Eight quantum particles joined as a Möbius ladder with four rungs: bounds from springs

Eight distinguishable particles of mass 1, except that number 8 has mass 10, move in the two-dimensional continuum at zero total momentum. They are bonded along 12, 15, 18, 23, 26, 34, 37, 45, 48, 56, 67, 78, and H = Σpᵢ²/2mᵢ + Σ_bonds v(r), with ħ = 1. Bound the ground-state energy E for v = −1/r and v = r⁴.

Bounds are rounded outwards (lower ones down, upper ones up), and the constants in their formulas in the safe direction. Percentages come from the printed numbers.

If the kinetic energy is at least Σap², with each p conjugate to its bond, then E is at least the sum of the lowest levels e(a) of ap² + v. The naive split divides each particle's 1/2m equally among its bonds. Any springs kr²/2 on the bonds give a split that wastes nothing: if their ground state has ⟨r²⟩ = D on a bond, then a = kD²/2 and p = Σₗ⟨rₗ·r⟩pₗ/⟨r²⟩ (optimized Hall–Post). In the tables D, a and e are rounded down in turn, and sums count each bond of a row. For k = 1 the normal modes' z = ω² solve (z − 2)(z² − 8z + 14)(10z⁴ − 113z³ + 430z² − 616z + 238) = 0, and are 0.600, 2, 2.28, 2.59, 3.61, 4.80, 5.41, so Σω = ΣD ≈ 11.7.
bonds | naive a | D | a
12, 67 | 1/6 + 1/6 = 1/3 | 1.05507 | 0.55658
15, 37 | 1/6 + 1/6 = 1/3 | 1.04748 | 0.54860
18, 78 | 1/6 + 1/60 = 11/60 | 0.74741 | 0.27931
23, 56 | 1/6 + 1/6 = 1/3 | 1.06119 | 0.56306
26 | 1/6 + 1/6 = 1/3 | 1.05164 | 0.55297
34, 45 | 1/6 + 1/6 = 1/3 | 1.05679 | 0.55840
48 | 1/6 + 1/60 = 11/60 | 0.74006 | 0.27384

For v = −1/r, scaling gives e(a) = −1/a. The best springs obey k ∝ 1/D^(3/2), solved by iteration (0.07 s) and rounded.
bond | naive e | e at k = 1 | tuned k | D | a | e
12 (×2) | −3.000 | −1.797 | 0.39 | 1.6020 | 0.5004 | −1.999
15 (×2) | −3.000 | −1.823 | 0.42 | 1.5375 | 0.4964 | −2.015
18 (×2) | −5.455 | −3.581 | 0.97 | 0.8769 | 0.3729 | −2.682
23 (×2) | −3.000 | −1.777 | 0.35 | 1.7258 | 0.5212 | −1.919
26 | −3.000 | −1.809 | 0.35 | 1.7382 | 0.5287 | −1.892
34 (×2) | −3.000 | −1.791 | 0.41 | 1.5499 | 0.4924 | −2.031
48 | −5.455 | −3.652 | 1 | 0.8598 | 0.3696 | −2.706
Summing over bonds gives E ≥ −43.365 (naive), −26.999 (k = 1) and −25.890 (tuned k). Parabolas α + 2.5 kr²/2 that touch v lie above it, so envelope theory gives Σα + Σω ≤ −19.419 + 8.190 × √2.5, and E ≤ −6.469. A Gaussian with variances sD has ⟨H⟩ ≤ 2.0475/s − 12.902/√s, so E ≤ −20.324 at s = 0.101. Write it as exp(−ρ²/4s). Any function of this hyperradius ρ sees at most −0.58500∇² − 45.633/ρ in 14 dimensions, the operator that reproduces those terms, so E ≤ −21.062.
Thus −25.890 ≤ E ≤ −21.062. Relative to the best upper bound, the three splits fall short by 106%, 28% and 23%, and the envelope misses by 69%. Tuning the springs closes 19% of the gap left at k = 1.

For v = r⁴, scaling gives e(a) ≥ 2.34482 a^(2/3). The best springs obey k ∝ D, solved by iteration (0.07 s) and rounded.
bond | naive e | e at k = 1 | tuned k | D | a | e
12 (×2) | 1.127 | 1.5865 | 1 | 1.07265 | 0.57528 | 1.6219
15 (×2) | 1.127 | 1.5713 | 0.99 | 1.06874 | 0.56539 | 1.6032
18 (×2) | 0.756 | 1.0019 | 0.76 | 0.81382 | 0.25167 | 0.9346
23 (×2) | 1.127 | 1.5988 | 0.99 | 1.06927 | 0.56595 | 1.6043
26 | 1.127 | 1.5797 | 0.98 | 1.06047 | 0.55105 | 1.5760
34 (×2) | 1.127 | 1.5900 | 1 | 1.07610 | 0.57899 | 1.6288
48 | 0.756 | 0.9887 | 0.75 | 0.80714 | 0.24430 | 0.9163
Summing over bonds gives E ≥ 12.411 (naive), 17.2654 (k = 1) and 17.2779 (tuned k). Parabolas α + 2.65 kr²/2 that touch v lie below it, so envelope theory gives Σα + Σω ≥ −4.652 + 11.412 × √2.65, and E ≥ 13.925. A Gaussian with variances sD has ⟨H⟩ ≤ 2.8532/s + 98.313 s², so E ≤ 17.547 at s = 0.244. Functions of its hyperradius see at most −0.81520∇² + 0.43890 ρ⁴ in 14 dimensions, so E ≤ 17.475.
Thus 17.2779 ≤ E ≤ 17.475. Relative to the best upper bound, the three splits fall short by 29%, 1.2% and 1.1%, and the envelope misses by 20%. Tuning the springs closes 6% of the gap left at k = 1.